Adsorbed layer on the Lieb lattice, with V₁, V₂, ε_A and ε_B

The infinite Lieb lattice consists of the integer points (x, y) with no odd coordinate (type A) or one (type B), with metric R² = x² + y². Each site has an occupation n = 0 or 1, and H = Σ V nᵢnⱼ, counting each pair once, with couplings labelled by symmetry class. A particle also costs ε_A on type A and ε_B on type B. The particles model adatoms on the top (A) and bridge (B) sites of an fcc(100) face, ignoring any lower symmetry of the substrate.

class | R² | example | pairs per site
1 | 1 | (0,0) to (1,0), A–B | 4/3
2 | 2 | (1,0) to (0,1), B–B | 4/3

Bound the least energy per site E₀ at each coverage θ from 0 to 1, for (V₁, V₂, ε_A, ε_B) = (12, 3, 0, 1), (10, 1, 0, 0), (3, 3, 1, 0), (12, 5, 0, 10) and (−5, 3, 3, 0).

With spatial averages θ = ⟨n⟩ and P = ⟨nᵢnⱼ⟩, the energy per site is E = (4/3)V₁P₁ + (4/3)V₂P₂ + (1/3)ε_A θ_A + (2/3)ε_B θ_B. An inequality that holds in every state of a small cluster can be averaged over all the cluster's symmetry images. That makes it a linear constraint on these moments in any configuration, periodic or not. Below, a, b, c, … are the values on a cluster's sites, in order, and brackets give the classes of their pairs. Coexisting domains of two structures attain the chord between their points (θ, E). Kanamori's method proves a chord to be E₀ by writing E minus the chord as a sum of nonnegative terms. Overall θ = (θ_A + 2θ_B)/3.

For (12, 3, 0, 1), E = (2/3)θ_B + 16P₁ + 4P₂. A search of periodic cells suggests these structures, with moments (θ_A, θ_B, P₁, P₂):
I: the empty lattice; (0, 0, 0, 0); θ = 0, E = 0
II: particles on type A and vacancies on type B; (1, 0, 0, 0); θ = 1/3, E = 0
III: vacancies on type A and particles on type B; (0, 1, 0, 1); θ = 2/3, E = 14/3
IV: the full lattice; (1, 1, 1, 1); θ = 1, E = 62/3

Chord I–II is exact, as E = (2/3)θ_B + 16P₁ + 4P₂ ≥ 0.
On the pair a (0,0), b (1,0) [types AB; in class 1], L₁ = ⟨(1−a)(1−b)⟩ = 1 − θ_A − θ_B + P₁ ≥ 0.
On the right triangle a (0,0), b (1,0), c (0,1) [types ABB; ab, ac in class 1; bc in 2], the integer N = a+b+c has ⟨N⟩ = θ_A + 2θ_B and ⟨N²⟩ = θ_A + 2θ_B + 4P₁ + 2P₂, so (N−1)(N−2) ≥ 0 gives L₂ = 1 − θ_A − 2θ_B + 2P₁ + P₂ ≥ 0.
Chord II–III is exact, as E − (14θ − 14/3) = (2/3)L₁ + 4L₂ + (22/3)P₁ ≥ 0.
On (1,0), (0,1) [types BB; in class 2], L₃ = ⟨(1−a)(1−b)⟩ = 1 − 2θ_B + P₂ ≥ 0.
Chord III–IV is exact, as E − (48θ − 82/3) = 16L₁ + 4L₃ + (22/3)(1 − θ_B) ≥ 0.

So at chemical potential μ the ground state has θ = 1/3 for 0 < μ < 14 and θ = 2/3 for 14 < μ < 48. A linear program at fixed θ also bounds E₀, starting from the range that the one-site moments leave each term alone (Fréchet's inequalities). At the θ of II and III these already give E₀ ≥ 0 and 14/3, which they attain. The L add nothing there.

For (10, 1, 0, 0), E = (40/3)P₁ + (4/3)P₂. The candidates are:
I: θ = 0, E = 0
V: particles only where x ≡ 1 mod 2 (3-site cell); (0, 1/2, 0, 0); θ = 1/3, E = 0
III: θ = 2/3, E = 4/3
IV: θ = 1, E = 44/3

Chord I–V is exact, as E = (40/3)P₁ + (4/3)P₂ ≥ 0.
Chord V–III is exact, as E − (4θ − 4/3) = (4/3)L₂ + (32/3)P₁ ≥ 0.
Chord III–IV is exact, as E − (40θ − 76/3) = (40/3)L₁ + (4/3)L₃ + (32/3)(1 − θ_B) ≥ 0.
So θ = 1/3 for 0 < μ < 4 and θ = 2/3 for 4 < μ < 40.

For (3, 3, 1, 0), E = (1/3)θ_A + 4P₁ + 4P₂. The candidates are:
I: θ = 0, E = 0
V: θ = 1/3, E = 0
VI: vacancies only where y ≡ 1 mod 2 (3-site cell); (1, 1/2, 1/2, 0); θ = 2/3, E = 7/3
IV: θ = 1, E = 25/3

Chord I–V is exact, as E = (1/3)θ_A + 4P₁ + 4P₂ ≥ 0.
Chord V–VI is exact, as E − (7θ − 7/3) = 2L₂ + (1/3)L₃ + (5/3)P₂ ≥ 0.
Chord VI–IV is exact, as E − (18θ − 29/3) = 4L₁ + 4L₃ + (5/3)(1 − θ_A) ≥ 0.
So θ = 1/3 for 0 < μ < 7 and θ = 2/3 for 7 < μ < 18.

For (12, 5, 0, 10), E = (20/3)θ_B + 16P₁ + (20/3)P₂. The candidates are:
I: θ = 0, E = 0
II: θ = 1/3, E = 0
VI: θ = 2/3, E = 34/3
IV: θ = 1, E = 88/3

Chord I–II is exact, as E = (20/3)θ_B + 16P₁ + (20/3)P₂ ≥ 0.
Chord II–VI is exact, as E − (34θ − 34/3) = (20/3)L₁ + (14/3)L₂ + 2P₂ ≥ 0.
Chord VI–IV is exact, as E − (54θ − 74/3) = 16L₁ + (20/3)L₃ + 2(1 − θ_A) ≥ 0.
So θ = 1/3 for 0 < μ < 34 and θ = 2/3 for 34 < μ < 54.

For (−5, 3, 3, 0), E = θ_A − (20/3)P₁ + 4P₂. The candidates are:
I: θ = 0, E = 0
VI: θ = 2/3, E = −7/3
IV: θ = 1, E = −5/3

On the sites of L₁, L₄ = ⟨b(1−a)⟩ = θ_B − P₁ ≥ 0.
On the sites of L₂, (b+c−a)(b+c−a−1) ≥ 0 gives L₅ = θ_A − 2P₁ + P₂ ≥ 0.
Chord I–VI is exact, as E + (7/2)θ = (7/3)L₄ + (13/6)L₅ + (11/6)P₂ ≥ 0.
Chord VI–IV is exact, as E − (2θ − 11/3) = (2/3)L₃ + (10/3)L₅ + 3(1 − θ_A) ≥ 0.
So θ = 2/3 for −7/2 < μ < 2. At θ = 2/3 the linear program's bound, with Fréchet's inequalities always kept, drops from −7/3 to −22/9 without L₅. No other single L matters there.

The searches whose results were kept took 0.3 s.